Replacing the long-range repulsion in an acyclic C₁₁H₁₃ non-Kekulé triradical by a short-range lower bound

The molecule is C₁₁H₁₃, with the SMILES [CH2]C=CC(C=C[CH2])=CC([CH2])=C. Its 11 carbons, numbered in that order, have one π orbital each, and the 10 bonds are 1–2–…–7, 8–9–10, 4–8 and 9–11. The Hamiltonian is H = −t Σ hᵢⱼ + U Σ nᵢ↑nᵢ↓ + Σ Vᵢⱼ(nᵢ − 1)(nⱼ − 1), where hᵢⱼ = Σσ (c†ᵢσ cⱼσ + h.c.) hops along a bond. Here t = 2.4 eV and U = 11.26 eV. The geometry is idealized as flat, with bonds of 1.4 Å and 120° angles; 1–2–3–4, 2–3–4–5, 8–4–5–6, 3–4–8–9, 4–5–6–7 and 4–8–9–11 are trans. The last sum has each pair of atoms once. At r Å apart, Vᵢⱼ is Ohno's form U/√(1 + (Ur/14.4)²) rounded to 0.01 eV, which at the shortest distances gives 7.59 eV at 1.40 Å, 5.25 eV at 2.425 Å and 4.68 eV at 2.80 Å.

E₀ is the lowest energy of this finite Pariser–Parr–Pople model with 11 π electrons. How much of the repulsion can a short-range model keep, while staying below it as an operator?

Bounds are rounded outwards (lower ones down, upper ones up), and the uniform repulsion W is rounded down. Errors come from the printed numbers.

Up to one-body terms the repulsion is ½Σᵢⱼ Vᵢⱼnᵢnⱼ, with Vᵢᵢ = U. Some of its rows are:
atom 1: 11.26, 7.59, 5.25, 3.67, 2.87, 2.77, 2.20, 3.28, 2.51, 2.20, 2.20
atom 2: 7.59, 11.26, 7.59, 5.25, 3.67, 3.28, 2.51, 4.68, 3.28, 2.77, 2.77
atom 3: 5.25, 7.59, 11.26, 7.59, 5.25, 4.68, 3.28, 5.25, 3.67, 3.28, 2.87
atom 4: 3.67, 5.25, 7.59, 11.26, 7.59, 5.25, 3.67, 7.59, 5.25, 4.68, 3.67
atom 5: 2.87, 3.67, 5.25, 7.59, 11.26, 7.59, 5.25, 5.25, 4.68, 5.25, 3.28
atom 6: 2.77, 3.28, 4.68, 5.25, 7.59, 11.26, 7.59, 3.67, 3.28, 3.67, 2.51

Put xᵢ = nᵢ − 1, so that Σxᵢ = 0; all eigenvalues below are on such neutral vectors. If V − W is positive semidefinite on them, dropping ½x·(V − W)x can only lower the energy. This is Onsager's argument, and it leaves the repulsion W and a one-body potential. The simpler model's ground state, tried in the full H, also gives an upper bound. A uniform on-site W can be as large as V's least eigenvalue, 1.846 eV, whose charge pattern is (0.05, −0.23, 0.37, −0.61, 0.35, −0.21, 0.04, 0.41, −0.31, 0.07, 0.07). With W = 1.84 eV, the dropped term's mean in H's numerical ground state is spread over V's eigenvectors as follows.

eigenvalue v | ⟨x²⟩ along it | ½(v − 1.84)⟨x²⟩
1.846 | 0.6356 | 0.002
2.285 | 0.5603 | 0.125
2.773 | 0.5677 | 0.265
3.192 | 0.5180 | 0.350
4.789 | 0.3225 | 0.476
5.026 | 0.2984 | 0.475
6.062 | 0.2354 | 0.497
9.741 | 0.1695 | 0.670
15.252 | 0.0582 | 0.390
16.985 | 0.0467 | 0.354

A small semidefinite program then chooses, for each of three ranges, a W that is positive semidefinite on neutral vectors and makes that mean nearly least, and V − W ⪰ 0 is checked exactly after rounding. The table has each entry where some W isn't 0.

atom or pair | V | W on-site | W up to one bond | W up to two bonds
1 | 11.26 | 5.87 | 6.78 | 8.68
2 | 11.26 | 0.54 | 4.46 | 6.78
3 | 11.26 | 3.28 | 3.69 | 5.36
4 | 11.26 | 0.54 | 3.52 | 5.24
5 | 11.26 | 2.82 | 2.87 | 5.17
6 | 11.26 | 0.85 | 5.41 | 6.21
7 | 11.26 | 5.08 | 7.58 | 8.05
8 | 11.26 | 3.40 | 4.71 | 5.50
9 | 11.26 | 0.67 | 3.98 | 6.79
10 | 11.26 | 3.87 | 5.65 | 5.69
11 | 11.26 | 5.29 | 4.78 | 8.75
1–2 | 7.59 | 0 | 2.25 | 4.35
2–3 | 7.59 | 0 | 0.77 | 2.85
3–4 | 7.59 | 0 | 1.00 | 1.96
4–5 | 7.59 | 0 | 0.70 | 2.01
4–8 | 7.59 | 0 | 1.25 | 1.89
5–6 | 7.59 | 0 | 1.02 | 2.54
6–7 | 7.59 | 0 | 3.20 | 3.75
8–9 | 7.59 | 0 | 1.30 | 2.97
9–10 | 7.59 | 0 | 1.61 | 2.87
9–11 | 7.59 | 0 | 1.09 | 4.39
1–3 | 5.25 | 0 | 0 | 1.76
2–4 | 5.25 | 0 | 0 | 0.43
3–5 | 5.25 | 0 | 0 | 0.31
3–8 | 5.25 | 0 | 0 | 0.17
4–6 | 5.25 | 0 | 0 | 0.55
4–9 | 5.25 | 0 | 0 | 0.49
5–7 | 5.25 | 0 | 0 | 1.30
5–8 | 5.25 | 0 | 0 | 0.31
8–10 | 5.25 | 0 | 0 | 0.83
8–11 | 5.25 | 0 | 0 | 1.80
10–11 | 5.25 | 0 | 0 | 1.98

Each interacting model's energy is certified by Barta's inequality in Lieb's cone of spin-reflection-positive states, in about 0.6 s. The best determinant found, with Sᶻ = 3/2, gives −19.733 eV, which is 1.000 eV above the last row's upper bound. Errors are measured from that bound, as shares of this correlation energy.

W | largest eigenvalue of V − W | dropped term's mean in H's state | Σ⟨nᵢ↑nᵢ↓⟩ in the simpler model | E₀ ≥ | E₀ ≤ | lower bound's error
none (Hartree) | 16.99 | 6.742 | degenerate | −29.194 | – | 846%
uniform on-site | 15.15 | 3.604 | 2.11 | −25.035 | −19.831 | 430%
on-site | 14.17 | 2.407 | 1.93 | −23.558 | −20.181 | 283%
up to one bond | 10.06 | 1.135 | 1.82 | −21.978 | −20.604 | 125%
up to two bonds | 4.22 | 0.674 | 1.77 | −21.442 | −20.696 | 71%
all of V | 0.00 | 0.000 | 1.71 | −20.734 | −20.733 | –

Cutting V off in the fluctuations x, while keeping the one-body potential, isn't safe. Taking U alone or U and the bonds' Vᵢⱼ as W leaves least eigenvalues of −9.41 and −11.01 eV in V − W, and gives energies of about −11.992 and −21.632 eV, the first of which is above E₀.